Magnetization curves of an Ising model on the rectangular lattice, with J₁, J₂, J₃ and J₄

The infinite rectangular lattice consists of the integer points (x, y), with metric R² = x² + 2y². Each site has a spin σ = ±1, and H = Σ J σᵢσⱼ, counting each pair once, with couplings labelled by symmetry class.

class | R² | example | pairs per site
1 | 1 | (0,0) to (1,0) | 1
2 | 2 | (0,0) to (0,1) | 1
3 | 3 | (0,0) to (1,1) | 2
4 | 4 | (0,0) to (2,0) | 1

Bound the least energy per site E₀ at each magnetization M from 0 to 1, for (J₁, J₂, J₃, J₄) = (10, 2, −1, 3), (8, −1, 1, 1), (4, 2, 1, 1), (5, 2, 3, 3), (8, 6, 6, 5), (8, 3, 5, −5) and (3, 1, 2, 1).

With spatial averages M = ⟨σ⟩ and C = ⟨σᵢσⱼ⟩, the energy per site is E = J₁C₁ + J₂C₂ + 2J₃C₃ + J₄C₄. An inequality that holds in every state of a small cluster can be averaged over all the cluster's symmetry images. That makes it a linear constraint on these moments in any configuration, periodic or not. Below, a, b, c, … are the values on a cluster's sites, in order, and brackets give the classes of their pairs. Coexisting domains of two structures attain the chord between their points (M, E). Kanamori's method proves a chord to be E₀ by writing E minus the chord as a sum of nonnegative terms.

For (10, 2, −1, 3), E = 10C₁ + 2C₂ − 2C₃ + 3C₄. A search of periodic cells suggests these structures, with moments (M, C₁, C₂, C₃, C₄):
I: σ = −1 only where x + y ≡ 0 mod 2 (2-site cell); (0, −1, −1, 1, 1); E = −11
II: σ = −1 only where x − y ≡ 0 mod 3 (3-site cell); (1/3, −1/3, −1/3, 1/3, −1/3); E = −17/3
III: σ = +1 everywhere; (1, 1, 1, 1, 1); E = 13

On the pair a (0,0), b (0,1) [in class 2], L₁ = ⟨(1−a)(1−b)⟩ = 1 − 2M + C₂ ≥ 0.
On (0,0), (1,0) [in class 1], L₂ = ⟨(1−a)(1−b)⟩ = 1 − 2M + C₁ ≥ 0.
On the triangle a (0,0), b (2,0), c (1,1) [ac, bc in class 3; ab in 4], ⟨(a+b−c)²⟩ = 3 − 4C₃ + 2C₄ ≥ 1, as the sum is odd, so L₃ = 1 − 2C₃ + C₄ ≥ 0.
On (0,0), (1,0), (2,0) [ab, bc in 1; ac in 4], (a+b+c)² ≥ 1 gives L₄ = 1 + 2C₁ + C₄ ≥ 0.
Chord I–II is exact, as E − (16M − 11) = 2L₁ + 6L₂ + L₃ + 2L₄ ≥ 0.
On (0,0), (2,0) [in class 4], L₅ = ⟨(1−a)(1−b)⟩ = 1 − 2M + C₄ ≥ 0.
Chord II–III is exact, as E − (28M − 15) = 2L₁ + 10L₂ + L₃ + 2L₅ ≥ 0.

So in a field, with energy E − hM, M = 0 for 0 < h < 16, M = 1/3 for 16 < h < 28 and M = 1 for h > 28. A linear program at fixed M also bounds E₀, starting from the range that the one-site moment leaves each term alone (Fréchet's inequalities). The table gives its bound at the M of I and II as larger clusters are admitted, and the worst gap there, relative to the 11 by which I beats a random arrangement with the same M, which has E = 0.

M | 0 | 1/3 | gap
each term alone (Fréchet) | −17 | −7 | 55%
plus L on ≤ 3 sites | −11 | −17/3 | 0

For (8, −1, 1, 1), E = 8C₁ − C₂ + 2C₃ + C₄. The candidates are:
IV: σ = −1 only where x ≡ 0 mod 2 (2-site cell); (0, −1, 1, −1, 1); E = −10
V: σ = −1 only where x ≡ 0 mod 3 (3-site cell); (1/3, −1/3, 1, −1/3, −1/3); E = −14/3
III: M = 1, E = 10

On (0,0), (1,1) [in class 3], L₆ = ⟨(1−a)(1−b)⟩ = 1 − 2M + C₃ ≥ 0.
Chord IV–V is exact, as E − (16M − 10) = 6L₂ + L₄ + 2L₆ + (1 − C₂) ≥ 0.
Chord V–III is exact, as E − (22M − 12) = 8L₂ + L₅ + 2L₆ + (1 − C₂) ≥ 0.
So M = 0 for 0 < h < 16, M = 1/3 for 16 < h < 22 and M = 1 for h > 22. At M = 0 the linear program's bound, with Fréchet's inequalities always kept, drops from −10 to −12 without L₄. No other single L matters there.

For (4, 2, 1, 1), E = 4C₁ + 2C₂ + 2C₃ + C₄. The candidates are:
I: M = 0, E = −3
II: M = 1/3, E = −5/3
VI: σ = −1 only where x + 2y ≡ 0 mod 4 (4-site cell); (1/2, 0, 0, 0, 0); E = 0
III: M = 1, E = 9

On the rectangle a (0,0), b (1,0), c (0,1), d (1,1) [ab, cd in 1; ac, bd in 2; ad, bc in 3], ⟨(a+b+c+d−1)²⟩ = 5 − 8M + 4C₁ + 4C₂ + 4C₃ ≥ 1, so L₇ = 1 − 2M + C₁ + C₂ + C₃ ≥ 0.
Chord I–II is exact, as E − (4M − 3) = L₄ + 2L₇ ≥ 0.
Chord II–VI is exact, as E − (10M − 5) = 2L₂ + L₅ + 2L₇ ≥ 0.
Chord VI–III is exact, as E − (18M − 9) = 2L₁ + 4L₂ + L₅ + 2L₆ ≥ 0.
So M = 0 for 0 < h < 4, M = 1/3 for 4 < h < 10, M = 1/2 for 10 < h < 18 and M = 1 for h > 18. At M = 0 the linear program's bound drops from −3 to −5 without L₄ and −7 without L₇. No other single L matters there.

For (5, 2, 3, 3), E = 5C₁ + 2C₂ + 6C₃ + 3C₄. The candidates are:
IV: M = 0, E = −6
V: M = 1/3, E = −8/3
VI: M = 1/2, E = 0
III: M = 1, E = 16

On the sites of L₃, (a+b+c)² ≥ 1 gives L₈ = 1 + 2C₃ + C₄ ≥ 0.
On a (−1,0), b (0,0), c (1,0), d (0,1) [ab, bc in 1; bd in 2; ad, cd in 3; ac in 4], ⟨(a+b+c+d−1)²⟩ = 5 − 8M + 4C₁ + 2C₂ + 4C₃ + 2C₄ ≥ 1, so L₉ = 2 − 4M + 2C₁ + C₂ + 2C₃ + C₄ ≥ 0.
Chord IV–V is exact, as E − (10M − 6) = L₂ + L₈ + 2L₉ ≥ 0.
Chord V–VI is exact, as E − (16M − 8) = L₂ + L₅ + 2L₆ + 2L₉ ≥ 0.
Chord VI–III is exact, as E − (32M − 16) = 2L₁ + 5L₂ + 3L₅ + 6L₆ ≥ 0.
So M = 0 for 0 < h < 10, M = 1/3 for 10 < h < 16, M = 1/2 for 16 < h < 32 and M = 1 for h > 32. At M = 0 the linear program's bound drops from −6 to −7 without L₈. No other single L matters there.

For (8, 6, 6, 5), E = 8C₁ + 6C₂ + 12C₃ + 5C₄. The candidates are:
VII: σ = −1 only where x + 2y ≡ 0, 1 mod 4 (4-site cell); (0, 0, −1, 0, −1); E = −11
VIII: σ = −1 only where x + 3y ≡ 0, 1 mod 6 (6-site cell); (1/3, 1/3, −1/3, −1/3, −1/3); E = −5
VI: M = 1/2, E = 0
III: M = 1, E = 31

Chord VII–VIII is exact, as E − (18M − 11) = L₅ + 4L₇ + 2L₈ + 2L₉ ≥ 0.
Chord VIII–VI is exact, as E − (30M − 15) = 3L₅ + 4L₆ + 4L₇ + 2L₉ ≥ 0.
Chord VI–III is exact, as E − (62M − 31) = 6L₁ + 8L₂ + 5L₅ + 12L₆ ≥ 0.
So M = 0 for 0 < h < 18, M = 1/3 for 18 < h < 30, M = 1/2 for 30 < h < 62 and M = 1 for h > 62. At M = 0 the linear program's bound drops from −11 to −13 without L₇ and −15 without L₈. No other single L matters there.

For (8, 3, 5, −5), E = 8C₁ + 3C₂ + 10C₃ − 5C₄. The candidates are:
IV: M = 0, E = −20
IX: σ = −1 only where 2x + y ≡ 0 mod 4 (4-site cell); (1/2, 0, 0, 0, 1); E = −5
III: M = 1, E = 16

Chord IV–IX is exact, as E − (30M − 20) = 5L₂ + 7L₆ + 3L₇ + 5(1 − C₄) ≥ 0.
Chord IX–III is exact, as E − (42M − 26) = 3L₁ + 8L₂ + 10L₆ + 5(1 − C₄) ≥ 0.
So M = 0 for 0 < h < 30, M = 1/2 for 30 < h < 42 and M = 1 for h > 42.

For (3, 1, 2, 1), E = 3C₁ + C₂ + 4C₃ + C₄. The candidates are:
IV: M = 0, E = −5
VI: M = 1/2, E = 0
III: M = 1, E = 9

Chord IV–VI is exact, as E − (10M − 5) = L₂ + 2L₆ + L₉ ≥ 0.
Chord VI–III is exact, as E − (18M − 9) = L₁ + 3L₂ + L₅ + 4L₆ ≥ 0.
So M = 0 for 0 < h < 10, M = 1/2 for 10 < h < 18 and M = 1 for h > 18.

The searches whose results were kept took 0.01 s, with candidate clusters and inequalities already listed.